One electron on the bare nuclei of C₃H₅FO (SMILES OC/C=C/F)

The 10 nuclei of C₃H₅FO are fixed by this idealized Z-matrix, in bohr and degrees:
O1
C2 O1 2.7
C3 C2 2.8 O1 109
C4 C3 2.5 C2 124 O1 125
F5 C4 2.55 C3 121 C2 180
H6 O1 1.85 C2 107 C3 −55
H7 C2 2.05 O1 108 H6 −175
H8 C2 2.05 O1 109 H6 70
H9 C3 2.05 C2 117 O1 −60
H10 C4 2.05 C3 128 C2 0
One nonrelativistic electron in ℝ³ has H = −½Δ − Σ Zᵢ/rᵢ in atomic units. We enclose the deepest levels of this ion, C₃H₅FO³⁹⁺.

Bounds are rounded outwards (lower ones down, upper ones up). Percentages come from the printed numbers.

Near a nucleus Z, the other 9 attract by Φ + U₁ + U₂ + …, where the multipole Uₗ has the angular mean square (Mₗrˡ)²/(2l+1), so M₁ is the field. Its 1s level should be near e = −Z²/2 − Φ. Distances are shown rounded, but all sums use them unrounded.
O1: Φ = 6/2.7 + 6/4.48 + 6/6.53 + 9/8.61 + 1/1.85 + 1/3.86 + 1/3.89 + 1/5.14 + 1/7.36 ≈ 6.914, so e ≈ −38.914. The fields, 0.82 from C2, 0.30 from C3, 0.29 from H6, 0.14 from C4 and 5 more, combine to M₁ = 1.45; M₂ = 0.343 and M₃ = 0.167.
C2: Φ = 8/2.7 + 6/2.8 + 6/4.68 + 9/7.02 + 1/3.69 + 2×1/2.05 + 1/4.15 + 1/5.37 ≈ 9.343, so e ≈ −27.343. The fields, 1.1 from O1, 0.77 from C3, 0.27 from C4, 0.24 from H7 and 5 more, combine to M₁ = 1.08; M₂ = 0.324 and M₃ = 0.286.
C3: Φ = 8/4.48 + 6/2.8 + 6/2.5 + 9/4.40 + 1/4.69 + 1/4.01 + 2×1/4.09 + 1/2.05 ≈ 9.816, so e ≈ −27.816. The fields, 0.96 from C4, 0.77 from C2, 0.47 from F5, 0.40 from O1 and 5 more, combine to M₁ = 0.762; M₂ = 0.606 and M₃ = 0.256.
C4: Φ = 8/6.53 + 6/4.68 + 6/2.5 + 9/2.55 + 1/6.29 + 1/5.97 + 1/5.04 + 1/3.92 + 1/2.05 ≈ 9.704, so e ≈ −27.704. The fields, 1.4 from F5, 0.96 from C3, 0.27 from C2, 0.24 from H10 and 5 more, combine to M₁ = 1.00; M₂ = 0.701 and M₃ = 0.342.
F5: Φ = 8/8.61 + 6/7.02 + 6/4.40 + 6/2.55 + 1/8.19 + 1/8.15 + 1/7.58 + 1/4.82 + 1/3.80 ≈ 6.350, so e ≈ −46.850. The fields, 0.92 from C4, 0.31 from C3, 0.12 from C2, 0.11 from O1 and 5 more, combine to M₁ = 1.55; M₂ = 0.451 and M₃ = 0.152.

Cutting space into disjoint balls and their exterior, with Neumann conditions, lowers every level. For a nucleus alone in a ball of radius d, the slopes of hydrogen's regular s and p solutions at Zd give floors, in units of Z²: F (d = 1.2) has its first two levels above −0.501×81 and −0.136×81; O (d = 1.1) has its first two levels above −0.501×64 and −0.151×64; C (d = 0.9) has its first two levels above −0.504×36 and −0.183×36; H (d = 0.6) has no level under −2.557. In C4's ball the others attract by at most Σ Z/(distance − 0.9) ≈ 8/5.63 + 6/3.78 + 6/1.6 + 9/1.65 + 1/5.39 + 1/5.07 + 1/4.14 + 1/3.02 + 1/1.15, which rounds up to 14.1. The exterior's potential is harmonic, so it is lowest on some ball's surface. For each ball, here are that attraction, the floors under its first two levels, and the floor under the potential on its surface.
ball | others | first | second | surface
O1 | 10.3 | −42.4 | −20.0 | −17.6
C2 | 13.3 | −31.5 | −19.9 | −20.0
C3 | 13.9 | −32.1 | −20.5 | −20.6
C4 | 14.1 | −32.3 | −20.7 | −20.8
F5 | 9.6 | −50.2 | −20.7 | −17.1
H6 (the worst H) | 12.9 | −15.5 | – | −14.6
So at most 5 levels lie under ρ = −20.8, set by C4's surface, and the ground energy is at least −50.2, against −800 for the united atom.

With that count, Temple's lower bound lies about σ²/(−20.8 − e) under the energy of a trial function with variance σ². A plain 1s has σ² ≈ M₁²/Z² + 9M₂²/2Z⁴ + 45M₃²/Z⁶. The factor 1 + Σ Uₗ(1/(lZ²) + r/((l+1)Z)), over l ≤ L, cancels those multipoles and gains about 9M₁²/4Z⁴ + 15M₂²/2Z⁶ + 525M₃²/8Z⁸.
O1: σ² ≈ 1.45²/64 + 0.343²/910 + 0.167²/5825 ≈ 0.033, and with every remainder bounded it is at most 0.033, costing 0.033/18.1 = 0.0018. Polarizing gains 0.0012 + 3.4×10⁻⁶ + 1.1×10⁻⁷, and leaves σ² ≤ 0.00019, 1.7×10⁻⁵, 1.1×10⁻⁵ for L = 1, 2, 3.
C2: σ² ≈ 1.08²/36 + 0.324²/288 + 0.286²/1037 ≈ 0.033, and with every remainder bounded it is at most 0.033, costing 0.033/6.54 = 0.0050. Polarizing gains 0.0020 + 1.7×10⁻⁵ + 3.2×10⁻⁶, and leaves σ² ≤ 0.00054, 0.00016, 5.0×10⁻⁵ for L = 1, 2, 3.
C3: σ² ≈ 0.762²/36 + 0.606²/288 + 0.256²/1037 ≈ 0.017, and with every remainder bounded it is at most 0.018, costing 0.018/7.02 = 0.0026. Polarizing gains 0.0010 + 5.9×10⁻⁵ + 2.6×10⁻⁶, and leaves σ² ≤ 0.0015, 0.00011, 2.1×10⁻⁵ for L = 1, 2, 3.
C4: σ² ≈ 1.00²/36 + 0.701²/288 + 0.342²/1037 ≈ 0.030, and with every remainder bounded it is at most 0.031, costing 0.031/6.90 = 0.0045. Polarizing gains 0.0017 + 7.9×10⁻⁵ + 4.6×10⁻⁶, and leaves σ² ≤ 0.0020, 0.00021, 5.1×10⁻⁵ for L = 1, 2, 3.
F5: σ² ≈ 1.55²/81 + 0.451²/1458 + 0.152²/11810 ≈ 0.030, and with every remainder bounded it is at most 0.030, costing 0.030/26.1 = 0.0011. Polarizing gains 0.00082 + 2.9×10⁻⁶ + 3.5×10⁻⁸, and leaves σ² ≤ 0.00019, 8.0×10⁻⁶, 5.4×10⁻⁶ for L = 1, 2, 3.

Lehmann's method treats the 5 functions together: if (H−λ)(H−ρ) is negative on the span of m of them, m levels lie between λ and ρ. Terms between sites are bounded by Cauchy–Schwarz. This and Ritz's upper bounds take 0.6 s of interval arithmetic. The table has each level's enclosure without polarization, its widths before rounding as L grows, and the best enclosure.
level | near | L=0 | widths at L=1, 2, 3 | best | width/Φ
1 | F5 | [−46.8509, −46.8497] | 7×10⁻⁶, 3×10⁻⁷, 2×10⁻⁷ | [−46.8505311, −46.8505308] | 5×10⁻⁶%
2 | O1 | [−38.9155, −38.9135] | 1×10⁻⁵, 9×10⁻⁷, 5×10⁻⁷ | [−38.9147463, −38.9147457] | 9×10⁻⁶%
3 | C3 | [−27.8190, −27.8164] | 0.0002, 3×10⁻⁵, 1×10⁻⁵ | [−27.81750, −27.81748] | 0.0002%
4 | C4 | [−27.7080, −27.7035] | 0.0003, 4×10⁻⁵, 2×10⁻⁵ | [−27.70541, −27.70538] | 0.0003%
5 | C2 | [−27.3482, −27.3431] | 8×10⁻⁵, 2×10⁻⁵, 8×10⁻⁶ | [−27.345154, −27.345144] | 0.0001%

The C levels spread over at least 0.472, from C3 up to C2. To more digits C2's e is in [−27.3431131, −27.3431130], so level 5 lies between 0.00203 and 0.00205 below it. The balls' −50.2 was 7.1% too low.